A moment hierarchy for spins 5/2 on an 11-site fragment of the face-centred cubic lattice

All 11 sites have spin s = 5/2. H = Σ J Sᵢ·Sⱼ over 16 bonds:
J = 1 on 1–4, 1–6, 2–4, 2–5, 2–6, 2–7, 3–5, 3–7, 4–6, 4–8, 5–7, 5–9, 6–10, 7–11, 8–10, 9–11
It has 3.6×10⁸ states and 8 site symmetries. Enclose its ground-state energy E₀.

Bounds are rounded outwards (lower ones down, upper ones up). Gaps and percentages come from the printed bounds.

Luttinger–Tisza. As a matrix, J + diag(μ) ⪰ 0 for μ = 1.35 on {1,3}, 2.71 on {2}, 2.32 on {4,5,6,7} and 1.76 on {8,9,10,11}. Then H + ½Σ μSᵢ² is a sum of squares, and E₀ ≥ −½Σ μ s(s+1) = −½(2×1.35×8.75 + 2.71×8.75 + 4×2.32×8.75 + 4×1.76×8.75) ≥ −95.069. With s² instead, unentangled states have ⟨H⟩ ≥ −67.907.

Or split H into solvable pieces and their symmetry images, and add up the minima. S(A) sums the spins on the sites A:
  0.5 S₄·S(1,2,8) ≥ −0.5×(5/2)×(15/2 + 1) = −10.625; likewise S₅·S(2,3,9), S₆·S(1,2,10) and S₇·S(2,3,11)
  0.25 S(1,4,6)² ≥ 0.25×(1/2)×(3/2) = 0.1875; likewise S(3,5,7)²
  0.25 S(2,4,6)² ≥ 0.25×(1/2)×(3/2) = 0.1875; likewise S(2,5,7)²
  0.5 S₈·S(4,10) ≥ −0.5×(5/2)×(5 + 1) = −7.5; likewise S₉·S(5,11), S₁₀·S(6,8) and S₁₁·S(7,9)
Pairs in several pieces get their full J: 2×0.5 = 1 on 1–4, 2–4, 4–6, 4–8, 8–10 (and pairs equivalent by symmetry). Subtract the squares' s(s+1) terms, 3×8.75 = 26.25. So E₀ ≥ −4×10.625 + 2×0.1875 + 2×0.1875 − 4×7.5 − 26.25 = −98. Luttinger–Tisza's optimum would make 0.5 S₈·S(4,10) ≈ −7.70, below its minimum.

From above, couple spins of sizes a and b to c (a ⊗ b → c), step by step. In a coupled state Sᵢ acts as gᵢS(A) (projection theorem), with g = 1 at first. Joining A to B adds the energy K times the product S(A)·S(B), where K = Σ J gᵢgⱼ over the bonds between them:
  Align S(2,3) to 5: g = 1/2.
  Align S(4,10) to 5: g = 1/2.
  Align S(7,9) to 5: g = 1/2.
  S(7,9) with S₁₁, 5 ⊗ 5/2 → 5/2: product (8.75 − 30 − 8.75)/2 = −15, K = 2×1×(1/2) = 1, energy −15; g scales by (30 − 15)/8.75 = 12/7 and −5/7.
  S₅ with S(7,9,11), 5/2 ⊗ 5/2 → 3: product (12 − 8.75 − 8.75)/2 = −2.75, K = 2×1×(6/7) = 12/7, energy −33/7; g scales by 1/2 and 1/2.
  S(2,3) with S(5,7,9,11), 5 ⊗ 3 → 2: product (6 − 30 − 12)/2 = −18, K = 2×1×(1/2)×(1/2) + 2×1×(3/7)×(1/2) = 13/14, energy −117/7; g scales by (30 − 18)/6 = 2 and −1.
  S(4,10) with S₈, 5 ⊗ 5/2 → 5/2: product (8.75 − 30 − 8.75)/2 = −15, K = 2×1×(1/2) = 1, energy −15; g scales by (30 − 15)/8.75 = 12/7 and −5/7.
  S₁ with S(2,3,5,7,9,11), 5/2 ⊗ 2 → 9/2: product (24.75 − 8.75 − 6)/2 = 5, K = 0, energy 0; g scales by (8.75 + 5)/24.75 = 5/9 and 4/9.
  S(4,8,10) with S₆, 5/2 ⊗ 5/2 → 2: product (6 − 8.75 − 8.75)/2 = −5.75, K = 2×1×(6/7) = 12/7, energy −69/7; g scales by 1/2 and 1/2.
  S(1,2,3,5,7,9,11) with S(4,6,8,10), 9/2 ⊗ 2 → 5/2: product (8.75 − 24.75 − 6)/2 = −11, K = 1×(3/7)×(5/9) + 1×(1/2)×(5/9) + 1×(3/7)×(4/9) + 1×(4/9)×(1/2) = 13/14, energy −143/14.
So E₀ ≤ −2×15 − 33/7 − 117/7 − 69/7 − 143/14 = −71.5, with S = 5/2.

Matrix-product states of spin 7/2 keeping 10, 30 and 100 multiplets (1 s) certify E₀ ≤ −78.736, −79.196 and −79.197. From below, minimize ⟨H⟩ over moments that obey ⟨O†O⟩ ≥ 0 for O in a growing span of operators, and two commutator conditions that any ground state meets. Quadratics are Sᵢ·Sⱼ, Sᵢ×Sⱼ and the symmetric traceless tensors SᵢᵃSⱼᵇ (also with i = j). Gaps are relative to the best trial energy, −79.197:
  the identity and the 11 spins, which is Luttinger–Tisza with the best μ (15 moments, <0.1 s): E₀ ≥ −95.028, gap 20%
  + quadratics on the 16 bonds (119 moments, <0.1 s): E₀ ≥ −81.453, gap 2.8%
  + quadratics on 34 pairs within distance 2 (241 moments, <0.1 s): E₀ ≥ −80.252, gap 1.3%
  + quadratics on all 55 pairs (298 moments, 0.2 s): E₀ ≥ −80.152, gap 1.2%
  + ⟨[H, Sᵢ·Sⱼ×Sₖ]⟩ = 0 (298 moments, 0.1 s): E₀ ≥ −80.077, gap 1.1%
  + ⟨[O†, [H, O]]⟩ ≥ 0 (298 moments, 0.5 s): E₀ ≥ −79.988, gap 1.0%
  + Sᵢ(Sⱼ·Sₖ) and Sᵢ·Sⱼ×Sₖ on connected sites (1032 moments, 1 s): E₀ ≥ −79.445, gap 0.31%
So −7.2223 ≤ E₀/11 ≤ −7.1997. Entanglement gains at least −67.907 + 79.197 = 11.29, and the enclosure's width, 0.248, is 2.2% of that.

The quadratics gain 14.876 in reaching −80.152. That bound falls to −81.744 (11% of the gain lost) without Sᵢ·Sⱼ, falls to −92.437 (83% of the gain lost) without Sᵢ×Sⱼ and falls to −80.202 (under 1% of the gain lost) without the tensors.

Uncertified mean ⟨Sᵢ·Sⱼ⟩ in the last relaxation (trial state in brackets), for 27 of the 55 pairs:
  distance 1: −5.12 (−4.89) on 4 pairs like 1–4, −4.74 (−4.55) on 4 pairs like 2–4, −0.42 (−0.91) on 2 pairs like 4–6, −6.32 (−6.64) on 4 pairs like 4–8, −6.95 (−6.54) on 2 pairs like 8–10
  distance 2: 6.00 (6.01) on 2 pairs like 1–2, 1.36 (1.67) on 4 pairs like 1–8
  distance 3: −3.79 (−3.63) on 4 pairs like 1–5
  distance 4: 5.46 (5.51) on 1–3
The pieces' gap of 24% arises as the trial state's unrounded correlations give 0.5 S₄·S(1,2,8) ≈ −8.0 against −10.625, 0.25 S(1,4,6)² ≈ 1.2 against 0.1875, 0.25 S(2,4,6)² ≈ 1.6 against 0.1875 and 0.5 S₈·S(4,10) ≈ −6.59 against −7.5.

With ⟨H⟩ at most the trial energy, quadratics and commutators certify that in any ground state ⟨Sᵢ·Sⱼ⟩, averaged over the 2 pairs like 4–6, is in [−2.28, 1.36], which leaves its sign open. Likewise 2.7 ≤ S(S+1) ≤ 25.7, so the total spin is between 3/2 and 9/2.